A characteristic polynomial for the spin-1/2 XXZ model on a graph of five sites and seven bonds

The bonds ⟨ij⟩ are 1–2, 1–3, 1–4, 2–3, 2–4, 3–4, 4–5. H = Σ J [Δ SᵢᶻSⱼᶻ − SᵢˣSⱼˣ − SᵢʸSⱼʸ], in the sector whose total Sᶻ is N below its maximum. Enclose the lowest eigenvalue E₀ for
  (a) N = 2; J = 4; Δ = 1
  (b) N = 2; J = 4 on 1–4, 2–4, 3–4 and 8 elsewhere; Δ = 2
  (c) N = 2; J = 8 on 1–2, 1–3, 2–3 and 4 elsewhere; Δ = 3
  (d) N = 2; J = 16 on 1–2, 1–3, 2–3 and 4 elsewhere; Δ = 1/2

Bounds are rounded outwards (lower ones down, upper ones up). Percentages come from the rounded numbers as printed.

(a) No off-diagonal element is positive, so by Perron–Frobenius some ground state is nonnegative and has every symmetry. Up to the site permutations (1 2 3) and (1 2), the amplitudes (with their weights) are ψ₁ on ↓↓↑↑↑ (3), ψ₂ on ↓↑↑↓↑ (3), ψ₃ on ↓↑↑↑↓ (3), ψ₄ on ↑↑↑↓↓ (1). The weight w counts the configurations that share an amplitude. H is symmetric for the squared norm Σ wψ², and ⟨H⟩ = Σ wψ(Hψ)/Σ wψ². On the amplitudes, H acts as
  (Hψ)₁ = −5ψ₁ − 4ψ₂
  (Hψ)₂ = −4ψ₁ − 7ψ₂ − 2ψ₃
  (Hψ)₃ = −2ψ₂ − 5ψ₃ − 2ψ₄
  (Hψ)₄ = −6ψ₃ + ψ₄
The sums of the principal minors, size by size, are −5 − 7 − 5 + 1 = −16; 19 + 25 − 5 + 31 − 7 − 17 = 46; −75 + 19 + 85 + 115 = 144; −303. So q(x) = det(x − H) = x⁴ + 16x³ + 46x² − 144x − 303.

Expand about a whole number just below the spectrum: q(−11 + u) = u⁴ − 28u³ + 244u² − 672u + 192. The roots u are real because H is Hermitian, and positive because the signs alternate. With cₖ the coefficient of uᵏ, Σ 1/u = −c₁/c₀ and Σ 1/u² = (c₁² − 2c₀c₂)/c₀², and each sum exceeds the term of the lowest root. Σ 1/u = 7/2 gives E₀ ≥ −10.7143 (Newton's step), and Σ 1/u² = (672² − 2·192·244)/192² gives E₀ ≥ −11 + 192/√357888 ≥ −10.6791. The quotient of the sums is a weighted mean of the roots, so E₀ ≤ −11 + 672·192/357888 ≤ −10.6394. The trial state ψ = (5, 7, 3, 2) has Hψ = (−53, −75, −33, −16) and ⟨H⟩ = (−795 − 1575 − 297 − 32)/(75 + 147 + 27 + 4) = −2699/253 ≤ −10.6679.

Hence −10.6791 ≤ E₀ ≤ −10.6679, a gap of 0.15% of the trial energy's depth below the best unsymmetrized configuration (at −3). Numerically (uncertified) E₀ ≈ −10.6780, so the upper bound has 90% of the slack.

(b) Now
  (Hψ)₁ = −10ψ₁ − 4ψ₂
  (Hψ)₂ = −4ψ₁ − 18ψ₂ − 4ψ₃
  (Hψ)₃ = −4ψ₂ − 14ψ₃ − 2ψ₄
  (Hψ)₄ = −6ψ₃ + 10ψ₄
The minors add to −10 − 18 − 14 + 10 = −32; 164 + 140 − 100 + 236 − 180 − 152 = 108; −2136 + 1640 + 1520 + 2576 = 3600; −23328. So q(x) = x⁴ + 32x³ + 108x² − 3600x − 23328.

Now q(−22 + u) = u⁴ − 56u³ + 900u² − 4480u + 1664. Σ 1/u = 35/13 gives E₀ ≥ −21.6286, and Σ 1/u² = (4480² − 2·1664·900)/1664² gives E₀ ≥ −22 + 1664/√17075200 ≥ −21.5974. Their quotient gives E₀ ≤ −22 + 4480·1664/17075200 ≤ −21.5634. The trial state ψ = (3, 9, 5, 1) has Hψ = (−66, −194, −108, −20) and ⟨H⟩ = (−594 − 5238 − 1620 − 20)/(27 + 243 + 75 + 1) = −3736/173 ≤ −21.5953.

Hence −21.5974 ≤ E₀ ≤ −21.5953, a gap of 0.018% of the trial energy's depth below the best unsymmetrized configuration (at −10). Numerically E₀ ≈ −21.59671, so the upper bound has 67% of the slack.

(c) Now
  (Hψ)₁ = −14ψ₁ − 4ψ₂
  (Hψ)₂ = −4ψ₁ − 20ψ₂ − 2ψ₃
  (Hψ)₃ = −2ψ₂ − 14ψ₃ − 2ψ₄
  (Hψ)₄ = −6ψ₃ + 12ψ₄
The minors add to −14 − 20 − 14 + 12 = −36; 264 + 196 − 168 + 276 − 240 − 180 = 148; −3640 + 3168 + 2520 + 3552 = 5600; −46848. So q(x) = x⁴ + 36x³ + 148x² − 5600x − 46848.

Now q(−23 + u) = u⁴ − 56u³ + 838u² − 3944u + 2073. Σ 1/u = 3944/2073 gives E₀ ≥ −22.4744, and Σ 1/u² = (3944² − 2·2073·838)/2073² gives E₀ ≥ −23 + 2073/√12080788 ≥ −22.4036. Their quotient gives E₀ ≤ −23 + 3944·2073/12080788 ≤ −22.3232. The trial state ψ = (2, 4, 1, 0) has Hψ = (−44, −90, −22, −6) and ⟨H⟩ = (−264 − 1080 − 66)/(12 + 48 + 3) = −470/21 ≤ −22.3809.

Hence −22.4036 ≤ E₀ ≤ −22.3809, a gap of 0.22% of the trial energy's depth below the best unsymmetrized configuration (at −12). Numerically E₀ ≈ −22.4012, so the upper bound has 89% of the slack.

(d) Now
  (Hψ)₁ = −18ψ₁ − 4ψ₂
  (Hψ)₂ = −4ψ₁ − 19ψ₂ − 2ψ₃
  (Hψ)₃ = −2ψ₂ − 18ψ₃ − 2ψ₄
  (Hψ)₄ = −6ψ₃ + 5ψ₄
The minors add to −18 − 19 − 18 + 5 = −50; 326 + 324 − 90 + 338 − 95 − 102 = 701; −5796 + 1630 + 1836 + 1918 = −412; −32892. So q(x) = x⁴ + 50x³ + 701x² + 412x − 32892.

Now q(−24 + u) = u⁴ − 46u³ + 557u² − 2132u + 1572. Σ 1/u = 533/393 gives E₀ ≥ −23.2627, and Σ 1/u² = (2132² − 2·1572·557)/1572² gives E₀ ≥ −24 + 1572/√2794216 ≥ −23.0596. Their quotient gives E₀ ≤ −24 + 2132·1572/2794216 ≤ −22.8005. The trial state ψ = (7, 9, 4, 1) has Hψ = (−162, −207, −92, −19) and ⟨H⟩ = (−3402 − 5589 − 1104 − 19)/(147 + 243 + 48 + 1) ≤ −23.0387.

Hence −23.0596 ≤ E₀ ≤ −23.0387, a gap of 0.10% of the trial energy's depth below the best unsymmetrized configuration (at −3). Numerically E₀ ≈ −23.0410, so the lower bound has 89% of the slack.